Glauber dynamics of the Ising ferromagnet in a field on the Shastry–Sutherland lattice

Every site of the Shastry–Sutherland lattice (each site has 4 axial bonds and 1 diagonal bond) has a spin + or −. A configuration's weight has a factor 4/3 per axial bond with equal spins, 5/2 per diagonal bond with equal spins and 3 per +. At rate 1 each site is redrawn given the rest. Bound the generator's least nonzero decay rate Δ, for all large periodic systems whose sides are multiples of 6 cells.

All bounds and ranges are rounded outwards (lower limits down, upper ones up). The percentage width comes from the printed bounds.

Dobrushin's bound. A one-site difference between two coupled copies heals at rate 1. It spreads to a neighbour no faster than its influence, the total variation by which it changes that neighbour's law. So Δ ≥ 1 − Σ influence. Throughout, outside neighbours are treated as independent, even if shared or adjacent, which only adds cases. A site's law, as one neighbour (the partner) changes, with one row for each value of its odds:
other neighbours | odds +:− without the partner | P(+) if the partner is +, − | influence (decimals rounded up)
axial bond:
axial +++, diagonal + | 160:9 | 640/667, 40/43 | 840/28681
axial +++, diagonal − | 128:45 | 512/647, 32/47 | 0.1105
axial ++−, diagonal + | 10:1 | 40/43, 15/17 | 35/731
axial ++−, diagonal − | 8:5 | 32/47, 6/11 | 70/517
axial +−−, diagonal + | 45:8 | 15/17, 135/167 | 210/2839
axial +−−, diagonal − | 9:10 | 6/11, 27/67 | 105/737
axial −−−, diagonal + | 405:128 | 135/167, 1215/1727 | 0.1049
axial −−−, diagonal − | 81:160 | 27/67, 243/883 | 0.1278
diagonal bond:
axial ++++ | 256:27 | 640/667, 512/647 | 0.1682
axial +++− | 16:3 | 40/43, 32/47 | 504/2021
axial ++−− | 3:1 | 15/17, 6/11 | 63/187
axial +−−− | 27:16 | 135/167, 27/67 | 0.4054
axial −−−− | 243:256 | 1215/1727, 243/883 | 0.4284
With the largest influences rounded up, 1 − (4·105/737 + 1·0.4284) gives Δ ≥ 0.00172.

Pairs. Minus the generator is a sum H of projectors hₓ = 1 − (conditional average over site x), which commute unless adjacent, so H² ≥ H + Σ{h,h′} over bonds. Also {h,h′} ≥ −c(h + h′), with c the two sites' maximal correlation given the rest. The largest distinct values:
bond | their odds without each other | joint weights | c²
axial | 9:10, 9:10 | [[162,135], [135,200]] | 14175²/(297·335·297·335) = 11025/543169
diagonal | 243:256, 243:256 | [[295245,124416], [124416,327680]] | 0.1835
So the largest c on each bond equals the largest influence, and this gains nothing on Dobrushin.

The coefficient of h may depend on the other sites, which h leaves alone. An exact check shows {h,h′} + ah + a′h′ ≥ 0 with these a, listed by the site's odds without its partner, for partner +, −:
axial bond: 160:9 → 0.104, −0.018; 405:128 → 0.135, 0.031; 128:45 → 0.167, 0.026; 10:1 → 0.098, −0.003; 45:8 → 0.087, 0.021; 81:160 → 0.28, 0.059; 8:5 → 0.207, 0.045; 9:10 → 0.258, 0.055
diagonal bond: 256:27 → 0.302, 0.051; 16:3 → 0.444, 0.073; 27:16 → 0.521, 0.275; 243:256 → 0.594, 0.481; 3:1 → 0.551, 0.113
Over its bonds, a site's a add up, for example, to −0.018 + 3·0.098 + 0.444 = 0.72 amid axial +++−, diagonal +; −2·0.003 + 2·0.087 + 0.551 = 0.719 amid axial ++−−, diagonal +; 0.026 + 3·0.207 + 0.073 = 0.72 amid axial +++−, diagonal −; 2·0.045 + 2·0.258 + 0.113 = 0.719 amid axial ++−−, diagonal −; 0.135 + 3·0.021 + 0.521 = 0.719 amid axial +−−−, diagonal +; 0.28 + 3·0.055 + 0.275 = 0.72 amid axial +−−−, diagonal −; 4·0.031 + 0.594 = 0.718 amid axial −−−−, diagonal +. The largest possible sum is 0.72, so Δ ≥ 0.28.

Clusters. A semidefinite program shares the products in H² among the bonds and the connected sets of k sites, so that each set's Σb{h,h′} + Σah is ≥ 0 for every boundary. Then Δ ≥ 1 − Σa, summed over the sets that contain a site.
k | shapes | boundary cases | Δ ≥ (each a constant) | Δ ≥ (each a depends on the neighbours) | unknowns in the latter | seconds
2 | 2 | 51 | 0.00178 | 0.283 | 26 | 0.04
3 | 3 | 487 | 0.0791 | 0.414 | 143 | 0.8
Without the positive products of non-neighbours, k = 3 gives 0.359.

Upper bound. Δ ≤ ⟨H²⟩/⟨H⟩ for any test function. Take Σεₓuₓ, with u = 1, −1 on +, − and ε of one sign. With dₓ = hₓuₓ, the ratio is 1 + 2Σ_bonds Re(ε*ε′)⟨dd′⟩/Σ_sites |ε|²⟨d²⟩. Each average lies between its extremes over all boundary conditions of a surrounding patch:
patch | ⟨d²⟩ | ⟨dd′⟩ axial | ⟨dd′⟩ diagonal | Δ ≤
9 sites (0.02 s) | 0.205 to 0.468 | −0.0361 to −0.0082 | −0.144 to −0.039 | 0.847
14 sites (0.04 s) | 0.21 to 0.323 | −0.022 to −0.0084 | −0.106 to −0.039 | 0.776
20 sites (0.8 s) | 0.212 to 0.25 | −0.0136 to −0.0086 | −0.0513 to −0.0415 | 0.697
Per cell, the last is 1 + (−16·0.0086 − 4·0.0415)/(4·0.25). So 0.414 ≤ Δ ≤ 0.697, a width of 41% of the upper bound.